Stacking of close-packed layers, with J₁, J₂, J₃, J₄ and K

An infinite stack of close-packed layers has each layer in position A, B or C, unlike the one below. Let σᵢ = +1 if the step to layer i is A→B, B→C or C→A, and −1 otherwise. The energy is the sum over i of w = −J₁σᵢ₋₁σᵢ − J₂σᵢ₋₂σᵢ − J₃σᵢ₋₃σᵢ − J₄σᵢ₋₄σᵢ − Kσᵢ₋₄σᵢ₋₃σᵢ₋₁σᵢ. Bound the least energy per layer, E₀, over all sequences, for (J₁, J₂, J₃, J₄, K) = (−2, −1, −2, −2, −1), (1, −1, 1, −7, −5) and (3, −3, 1, −2, 3).

Call a layer h if its two neighbours have the same position, and c otherwise. Then σ changes sign exactly at the h layers, so the letters fix every term. A sequence is a walk v → v′ on 8 states, the last three symbols, and w(x) is the cost of appending x. For any function u, u(v′) − u(v) telescopes, so E₀ ≥ min [w + u(v′) − u(v)] over all steps. Any cycle's mean cost is an upper bound, and the best u reaches the minimum mean cycle.

For (−2, −1, −2, −2, −1), no step is cheaper than appending h to ccc, so E₀ ≥ −2 − 1 − 2 − 2 − 1 = −8. Let fₖ(v) = min [w + fₖ₋₁(v′)], with f₀ = 0, be the least cost of k steps from v.

v | w(c) | w(h) | f₁ | f₂ | f₃ | f₄
ccc | 8 | −8 | −8 | −10 | −12 | −12
cch | −2 | 2 | −2 | −4 | −4 | −8
chc | 0 | 0 | 0 | −2 | −6 | −8
chh | 6 | −6 | −6 | −6 | −8 | −8
hcc | 2 | −2 | −2 | −6 | −8 | −10
hch | 0 | 0 | 0 | −6 | −6 | −8
hhc | 2 | −2 | −2 | −2 | −8 | −8
hhh | 0 | 0 | 0 | −2 | −2 | −8

Cutting the walk into free pieces of k steps gives E₀ ≥ min fₖ/k = −8, −5, −4, −3. Karp's algorithm finds the cycle (ccch) = 8H, which gives E₀ ≤ −2, leaving gaps of 60%, 30%, 20%, 10%. Gaps are relative to the full range of the energy per layer, from the minimum to the maximum mean cycle, 10. Take u = min [fₖ + 2k] over k = 0 to 4. Then no excess Δ = w + u(v′) − u(v) + 2 is negative:

v | u | Δ(c) | Δ(h)
ccc | −6 | 10 | 0
cch | 0 | 0 | 0
chc | 0 | 0 | 0
chh | −4 | 10 | 0
hcc | −2 | 0 | 2
hch | −2 | 4 | 0
hhc | −2 | 4 | 0
hhh | 0 | 0 | 2

Δ vanishes along cch → chc → hcc → ccc → cch, which repeats (ccch), the polytype 8H with layers ABCABACB, so E₀ = (J₃ + 2J₄ − J₁)/2 = −2. The only other such cycle, (chhh) = 8H, shares no state with it, so there is no residual entropy. Now vary J₂ alone. As E₀ is concave, certificates at the crossings and limits (not shown) prove the whole table.

a ground state | E₀ | range
(ch) = 4H | 1 + J₂ | J₂ ≤ −3
(ccch) = 8H | −2 | −3 ≤ J₂ ≤ 1
(h) = 2H | −1 − J₂ | J₂ ≥ 1

For (1, −1, 1, −7, −5), no step is cheaper than appending c to hhh, so E₀ ≥ −1 − 1 − 1 − 7 − 5 = −15.

v | w(c) | w(h) | f₁ | f₂ | f₃ | f₄
ccc | 11 | −11 | −11 | −14 | −17 | −32
cch | −3 | 3 | −3 | −6 | −21 | −28
chc | −1 | 1 | −1 | −14 | −25 | −28
chh | 9 | −9 | −9 | −24 | −27 | −34
hcc | −13 | 13 | −13 | −24 | −27 | −30
hch | 1 | −1 | −1 | −10 | −25 | −28
hhc | 3 | −3 | −3 | −10 | −21 | −28
hhh | −15 | 15 | −15 | −18 | −25 | −36

So E₀ ≥ min fₖ/k = −15, −12, −9, −9. Karp's algorithm finds the cycle (ccch) = 8H, which gives E₀ ≤ −7, leaving gaps of 36%, 23%, 9.1%, 9.1%. Gaps are relative to the full range, 22. Take u = min [fₖ + 7k] over k = 0 to 4. Then no excess Δ = w + u(v′) − u(v) + 7 is negative:

v | u | Δ(c) | Δ(h)
ccc | −4 | 18 | 0
cch | 0 | 0 | 0
chc | −4 | 0 | 8
chh | −10 | 26 | 0
hcc | −10 | 0 | 30
hch | −4 | 8 | 0
hhc | 0 | 0 | 0
hhh | −8 | 0 | 22

Δ vanishes along cch → chc → hcc → ccc → cch, which repeats (ccch), the polytype 8H with layers ABCABACB, so E₀ = (J₃ + 2J₄ − J₁)/2 = −7. Other cycles, such as (chhh) = 8H and (ccchhh) = 12H, have no excess either. In all, 10 steps on 8 states lie on such cycles. The largest eigenvalue of their adjacency matrix is the root 1.2207 of x⁴ − x − 1, whose logarithm, 0.199, is the residual entropy per layer. Now vary J₃ alone.

a ground state | E₀ | range
(cch) = 6H | 2 + J₃ | J₃ ≤ −19
(ccch) = 8H | (J₃ − 15)/2 | −19 ≤ J₃ ≤ 1
(chhh) = 8H | (−13 − J₃)/2 | 1 ≤ J₃ ≤ 55/3
(chh) = 9R | (8 − 3J₃)/3 | J₃ ≥ 55/3

For (3, −3, 1, −2, 3), no step is cheaper than appending c to cch, so E₀ ≥ −3 − 3 + 1 − 2 − 3 = −10.

v | w(c) | w(h) | f₁ | f₂ | f₃ | f₄
ccc | −2 | 2 | −2 | −8 | −12 | −14
cch | −10 | 10 | −10 | −14 | −14 | −24
chc | −4 | 4 | −4 | −4 | −14 | −18
chh | −8 | 8 | −8 | −14 | −14 | −22
hcc | 0 | 0 | 0 | −10 | −14 | −14
hch | 0 | 0 | 0 | −8 | −14 | −14
hhc | 6 | −6 | −6 | −6 | −14 | −20
hhh | −6 | 6 | −6 | −12 | −12 | −20

So E₀ ≥ min fₖ/k = −10, −7, −14/3, −6. Karp's algorithm finds the cycle (cch) = 6H, which gives E₀ ≤ −14/3, leaving gaps of 50%, 22%, 0, 13%. Gaps are relative to the full range, 32/3. Take u = min [fₖ + (14/3)k] over k = 0 to 4. Then no excess Δ = w + u(v′) − u(v) + 14/3 is negative:

v | u | Δ(c) | Δ(h)
ccc | 0 | 8/3 | 4/3
cch | −16/3 | 0 | 46/3
chc | 0 | 0 | 26/3
chh | −14/3 | 0 | 44/3
hcc | −2/3 | 16/3 | 0
hch | 0 | 14/3 | 0
hhc | −4/3 | 34/3 | 0
hhh | −8/3 | 0 | 32/3

Δ vanishes along cch → chc → hcc → cch, which repeats (cch), the polytype 6H with layers ABCACB, so E₀ = (J₂ + 3J₃ + J₄ − J₁ − 3K)/3 = −14/3. The only other such cycle, (chh) = 9R, shares no state with it, so there is no residual entropy. Now vary J₄ alone.

a ground state | E₀ | range
(ccch) = 8H | J₄ − 1 | J₄ ≤ −9/2
(cch) = 6H | (J₄ − 12)/3 | −9/2 ≤ J₄ ≤ 0
(c) = 3C | −4 − J₄ | J₄ ≥ 0